Weighted cluster bounds for the Hubbard model on the chain at n = 3/4

Spin-½ electrons move on an infinite one-dimensional lattice. The bonds are j–(j+1). Each site has two bonds.

  H = −Σ_bonds t T_ij + Σ_sites U d_i,

with T_ij = Σ_σ (c†_iσ c_jσ + h.c.), n_i = n_i↑ + n_i↓ and d_i = n_i↑ n_i↓. Here t = 1 and U = 4. There are n = 3/4 electrons per site, and e is the ground-state energy per site. How well do clusters of 2 to 8 sites, and stars, bound e from below?

Bounds are rounded outwards (lower ones down, upper ones up), and levels are rounded down unless marked “about”. Unless stated otherwise, gaps and percentages come from the printed numbers.

Single bonds. Sharing each site's terms equally among its bonds writes H as a sum of two-site operators h.
  1 per cell: h = −T_12 + 2(d_1 + d_2). Its covalent and even ionic singlets form [[0, −2], [−2, 2]]. With N = 0 to 4 electrons the lowest levels are 0, −1, 1 − √5 ≥ −1.2361, 1 and 4.
A bond holds N = 3/2 on average, and the cheapest mixture has N = 1 and 2, with weights 1/2 and 1/2, so e ≥ 1/2 × (−1) + 1/2 × (−1.2361) ≥ −1.1181.

Stars. Give each site its own terms, with μ = 0.5, and half of each of its bonds. Its neighbours then enter through a single orbital 2, with hopping ½√(Σt²).
  Σt² = 2 × 1², so h = −√0.5 T_12 + 4 d_1 − 0.5 n_1, with lowest levels 0, −1, −1.4268, 1.25 − 0.25√57 ≥ −0.6375 and 3 for N = 0 to 4.
So e ≥ −1.4268 + 0.5 × 0.75 = −1.0518.

Upper bounds come from trial states. Uncorrelated sites, filled at random so as to minimize just the on-site terms, have energy 0. A Hartree–Fock state in a tripled cell (local spins up to 0.23, hardly any net spin) gives e ≤ −0.6480. Matrix-product states of bond dimension 16, 40 and 100 give e ≤ −0.8011, −0.8051 and −0.8058. A gap is the distance from a lower bound to −0.8058, relative to the energy 0.8058 gained over the uncorrelated sites.

Anderson's clusters. Averaging a ground state over the lattice's symmetries keeps its energy and gives equivalent terms equal means. So if a cluster operator h has the same total coefficient, for each type of term, as one cell of H − μ Σ n_i, then e − 0.75μ = ⟨h⟩, which is at least the lowest level λ of h over all sectors of particle number and Sᶻ. Each bound has its own best μ, and a cluster's means refer to a mixture of the lowest states of h with the right density. The table gives the lower bound on e when each total is shared equally, and when the shares are optimized.
row | sites | bonds | largest sector | equal weights | optimized | gap | seconds
(a) | 0 1 2 | 2 | 9 | −1.0103 | −0.9830 | 22% | <0.1
(b) | 0 1 2 3 | 3 | 36 | −0.9381 | −0.9000 | 12% | <0.1
(c) | 0 1 2 3 4 | 4 | 100 | −0.9137 | −0.8704 | 8.0% | 0.2
(d) | 0 1 2 3 4 5 | 5 | 400 | −0.8830 | −0.8482 | 5.3% | 0.4
(e) | 0 1 2 3 4 5 6 | 6 | 1225 | −0.8718 | −0.8369 | 3.9% | 1
(f) | 0 1 2 3 4 5 6 7 | 7 | 4900 | −0.8779 | −0.8351 | 3.6% | 10
With equal weights (f) loses to some smaller cluster. Optimized, (c) with 5 sites beats every equal-weight row.

Number the sites as listed, from 1. Row (a) has bonds 12 23. Its optimized weights, at μ = 0.75, round to
  h = −(T_12 + T_23)/2 + 1.81(d_1 + d_3)/2 + 2.19 d_2 − 0.48(n_1 + n_3)/2 − 0.27 n_2.
With 0, 1, 2, … electrons the lowest levels are about 0.00, −0.96, −1.546, −1.545, −1.01, 0.26, 2.50. The proved minimum gives e ≥ −1.5458 + 0.75 × 0.75 = −0.9833. A separate certificate, not shown, has less rounded coefficients, and its own minimum over all particle numbers gives −0.9830.

Row (c) has bonds 12 23 34 45. Its optimized weights, at μ = 0.14, round to
  h = −0.3(T_12 + T_45)/2 − 0.7(T_23 + T_34)/2 + 0.48(d_1 + d_5)/2 + 2.05(d_2 + d_4)/2 + 1.47 d_3 + 0.05(n_1 + n_5)/2 − 0.1(n_2 + n_4)/2 − 0.09 n_3.
The levels are about 0.00, −0.58, −0.92, −0.978, −0.975, −0.83, −0.57, −0.15, 0.70, 2.00, 3.72. The proved minimum gives e ≥ −0.9776 + 0.14 × 0.75 = −0.8726. A separate certificate with less rounded coefficients gives −0.8704.

Row (d) has bonds 12 23 34 45 56. Its optimized weights, at μ = 0.39, round to
  h = −0.21(T_12 + T_56)/2 − 0.48(T_23 + T_45)/2 − 0.31 T_34 + 0.33(d_1 + d_6)/2 + 1.38(d_2 + d_5)/2 + 2.29(d_3 + d_4)/2 − 0.04(n_1 + n_6)/2 − 0.13(n_2 + n_5)/2 − 0.22(n_3 + n_4)/2.
The levels are about 0.00, −0.55, −0.90, −1.06, −1.141, −1.141, −1.08, −0.89, −0.67, −0.05, 0.66, 1.80, 3.22. The proved minimum gives e ≥ −1.1407 + 0.39 × 0.75 = −0.8482.

Row (e) has bonds 12 23 34 45 56 67. In its certificate, at μ = 0.38, h is the sum over rows of the coefficient times the average of the operators.
operators | equal share | mean at equal shares (uncertified) | optimized coefficient, rounded
T_ij, total −1:
  T_12, T_67 | 1/3 | 1.22 | −0.14
  T_23, T_56 | 1/3 | 1.05 | −0.35
  T_34, T_45 | 1/3 | 1.03 | −0.51
d_i, total 4:
  d_1, d_7 | 2/7 | 0.03 | 0.21
  d_2, d_6 | 2/7 | 0.08 | 0.98
  d_3, d_5 | 2/7 | 0.06 | 1.76
  d_4 | 1/7 | 0.06 | 1.05
n_i, total −0.38:
  n_1, n_7 | 2/7 | 0.73 | −0.02
  n_2, n_6 | 2/7 | 0.78 | −0.1
  n_3, n_5 | 2/7 | 0.72 | −0.16
  n_4 | 1/7 | 0.77 | −0.1
The levels are about 0.00, −0.49, −0.83, −0.99, −1.097, −1.122, −1.122, −1.05, −0.94, −0.76, −0.34, 0.21, 0.95, 1.98, 3.24. The proved minimum gives e ≥ −1.1219 + 0.38 × 0.75 = −0.8369. Equal weights let ⟨T_12⟩ exceed ⟨T_34⟩ by 0.19, and the optimum brings both to about 1.06.

Reweighting (e) gains 0.0349, or 53% of its gap at equal weights. By the unrounded bounds of separate runs, reweighting only d_i gives 22% of that gain, only T_ij gives 19% and only n_i gives 4%. Reweighting all but d_i gives 20%, all but T_ij gives 28% and all but n_i gives 84%.

The gap 0.0311 of (e) splits among the terms of H by the difference of their uncertified means:
term | coefficient per site | mean in the bound | in the best trial state | part of the gap
T_ij | −1 | 1.0597 | 1.0254 | 0.034
d_i | 4 | 0.0557 | 0.0549 | −0.003

Result: −0.8351 ≤ e ≤ −0.8058, a gap of 3.6%. The lower bound comes from row (f), by a separate certificate that is not shown. The best mean-field energy found, −0.6480, is too high by 0.1578 to 0.1871.